Counting the levels of the field of an exponential charge

In the continuum in three dimensions, H = −½∇² + V(r) in atomic units, with V(r) = −1/r + (1/r + 0.02)e^(−0.04r). For E = −0.007, −0.009 and −0.012, limit the number N(ℓ) of levels below E with angular momentum ℓ, and the total Σ(2ℓ + 1)N(ℓ).

Limits and their constants are rounded outwards to the digits shown (lower ones down, upper ones up), before being turned into whole counts. The tables' limits and the percentages come from the printed numbers.

In t = ln r, N(ℓ) counts the levels of −d²/dt² − q below −λ², where λ = ℓ + ½ and q = r²(E − V)/0.5. At E = −0.007, q = 2r − 0.014r² + (−2r − 0.04r²)e^(−0.04r), which peaks at r ≈ 83 and vanishes at 141. As q ≤ 53.6 ≤ 7.5², only ℓ ≤ 6 can count (Hardy). Each nodal interval needs its own share of ∫q₊^p dt, where q₊ = max(q, 0) (Bargmann for p = 1, otherwise Glaser–Martin–Grosse–Thirring):
∫q₊ dt ≈ 68.6005, times 1/2, gives N ≤ 34.31/λ
∫q₊² dt ≈ 2549.6, times 3/16, gives N ≤ 478.1/λ³
∫q₊⁴ dt ≈ 5146400, times 945/8192, gives N ≤ 593700/λ⁷
∫√q₊ dt ≈ 13.950, times 2/π, gives N ≤ 8.89, as V is monotonic (Calogero–Cohn)
Solvable wells in t, with y ∝ r^b, give both limits. Morse's c + A(2y − y²) has ⌈(√A − √(λ² − c))/|b| − ½⌉ levels. Pöschl and Teller's c + Ay/(1 + y)² has ⌈(√(A + b²/4) − 2√(λ² − c))/b − ½⌉ levels. A negative count means none. Interval arithmetic proves:
(a) Aimed at ℓ = 4, y = (r/83)^(5/4) allows q ≥ −15.18 + 68(2y − y²), so N ≥ ⌈6.096 − 4√(λ² + 15.18)/5⌉.
(b) Aimed at ℓ = 0, y = (r/88)^(3/2) allows q ≥ −1.49 + 51(2y − y²), so N ≥ ⌈4.260 − 2√(λ² + 1.49)/3⌉.
(c) Aimed at ℓ = 4, y = (r/77)³ allows q ≤ 8.78 + 188y/(1 + y)², so N ≤ ⌈4.098 − 2√(λ² − 8.78)/3⌉ for λ² > 8.78.
(d) Aimed at ℓ = 0, y = (r/64)^(5/2) allows q ≤ 0.22 + 264y/(1 + y)², so N ≤ ⌈6.019 − 4√(λ² − 0.22)/5⌉.
The table has the three integral limits that depend on λ, which are to be rounded down, and the lettered ones, which are to be rounded up. Then come the range that all the limits prove, Calogero and Cohn's included, and the true N from a validated node count.
ℓ | p=1 | p=2 | p=4 | (a) | (b) | (c) | (d) | proved | N
0 | 68.7 | 3830 | 76000000 | 2.95 | 3.38 | none | 5.89 | 4–6 | 4
1 | 22.9 | 142 | 34800 | 2.75 | 2.97 | none | 4.88 | 3–5 | 4
2 | 13.8 | 30.6 | 973 | 2.39 | 2.40 | none | 4.06 | 3–5 | 3
3 | 9.81 | 11.2 | 92.3 | 1.90 | 1.78 | 2.86 | 3.25 | 2–3 | 3
4 | 7.63 | 5.25 | 15.9 | 1.33 | 1.15 | 1.85 | 2.44 | 2 | 2
5 | 6.24 | 2.88 | 3.90 | 0.70 | 0.50 | 1.01 | 1.64 | 1–2 | 1
6 | 5.28 | 1.75 | 1.22 | 0.03 | −0.15 | 0.25 | 0.84 | 1 | 1
The total, 94, is bracketed by 4 + 9 + 15 + 14 + 18 + 11 + 13 = 84 and 6 + 15 + 25 + 21 + 18 + 22 + 13 = 120. For ℓ ≤ 6, Bargmann alone allows 456, and all the integrals 208. Numerically, as λ rises from ½, N drops at λ ≈ 1.79, 3.51, 5.10 and 6.60. These have Σλ ≈ 17.00 and Σλ³ ≈ 469.1, which are 50% and 98% of their Lieb–Thirring limits, 34.31 and 478.1.

At E = −0.009, q = 2r − 0.018r² + (−2r − 0.04r²)e^(−0.04r), which peaks at r ≈ 65 and vanishes at 106. As q ≤ 31.75 ≤ 6.5², only ℓ ≤ 5 can count. The integrals are about 38.484, 840.38, 592190 and 10.282, so N ≤ 19.25/λ, 157.6/λ³, 68320/λ⁷ and 6.55.
(a) Aimed at ℓ = 4, y = (r/65)^(5/4) allows q ≥ −13.61 + 45(2y − y²), so N ≥ ⌈4.866 − 4√(λ² + 13.61)/5⌉.
(b) Aimed at ℓ = 0, y = (r/65)^(3/2) allows q ≥ −1.78 + 30(2y − y²), so N ≥ ⌈3.151 − 2√(λ² + 1.78)/3⌉.
(c) Aimed at ℓ = 4, y = (r/62)⁴ allows q ≤ 11.86 + 84y/(1 + y)², so N ≤ ⌈1.846 − √(λ² − 11.86)/2⌉ for λ² > 11.86.
(d) Aimed at ℓ = 0, y = (r/52)^(5/2) allows q ≤ 0.13 + 148y/(1 + y)², so N ≤ ⌈4.392 − 4√(λ² − 0.13)/5⌉.
ℓ | p=1 | p=2 | p=4 | (a) | (b) | (c) | (d) | proved | N
0 | 38.5 | 1270 | 8750000 | 1.88 | 2.20 | none | 4.12 | 3–5 | 3
1 | 12.9 | 46.7 | 4000 | 1.68 | 1.81 | none | 3.23 | 2–4 | 2
2 | 7.70 | 10.1 | 112 | 1.30 | 1.26 | none | 2.42 | 2–3 | 2
3 | 5.50 | 3.68 | 10.7 | 0.79 | 0.65 | 1.54 | 1.61 | 1–2 | 1
4 | 4.28 | 1.73 | 1.83 | 0.21 | 0.02 | 0.40 | 0.81 | 1 | 1
5 | 3.50 | 0.95 | 0.45 | −0.44 | −0.63 | −0.29 | 0.01 | 0 | 0
The total, 35, is bracketed by 3 + 6 + 10 + 7 + 9 = 35 and 5 + 12 + 15 + 14 + 9 = 55.

At E = −0.012, q = 2r − 0.024r² + (−2r − 0.04r²)e^(−0.04r), which peaks at r ≈ 46 and vanishes at 71.9. As q ≤ 13.17 ≤ 4.5², only ℓ ≤ 3 can count. The integrals are about 15.044, 135.01, 16269 and 6.3200, so N ≤ 7.522/λ, 25.32/λ³, 1877/λ⁷ and 4.03.
(a) Aimed at ℓ = 0, y = (r/46)^(3/2) allows q ≥ −1.64 + 14(2y − y²), so N ≥ ⌈1.994 − 2√(λ² + 1.64)/3⌉.
(b) Aimed at ℓ = 2, y = (r/43)⁴ allows q ≤ 3.47 + 44y/(1 + y)², so N ≤ ⌈1.233 − √(λ² − 3.47)/2⌉ for λ² > 3.47.
(c) Aimed at ℓ = 0, y = (r/40)^(5/2) allows q ≤ 0.09 + 56y/(1 + y)², so N ≤ ⌈2.535 − 4√(λ² − 0.09)/5⌉.
ℓ | p=1 | p=2 | p=4 | (a) | (b) | (c) | proved | N
0 | 15.1 | 203 | 241000 | 1.07 | none | 2.22 | 2–3 | 2
1 | 5.02 | 7.51 | 110 | 0.67 | none | 1.36 | 1–2 | 1
2 | 3.01 | 1.63 | 3.08 | 0.12 | 0.40 | 0.55 | 1 | 1
3 | 2.15 | 0.60 | 0.30 | −0.50 | −0.24 | −0.25 | 0 | 0
The total, 10, is bracketed by 2 + 3 + 5 = 10 and 3 + 6 + 5 = 14.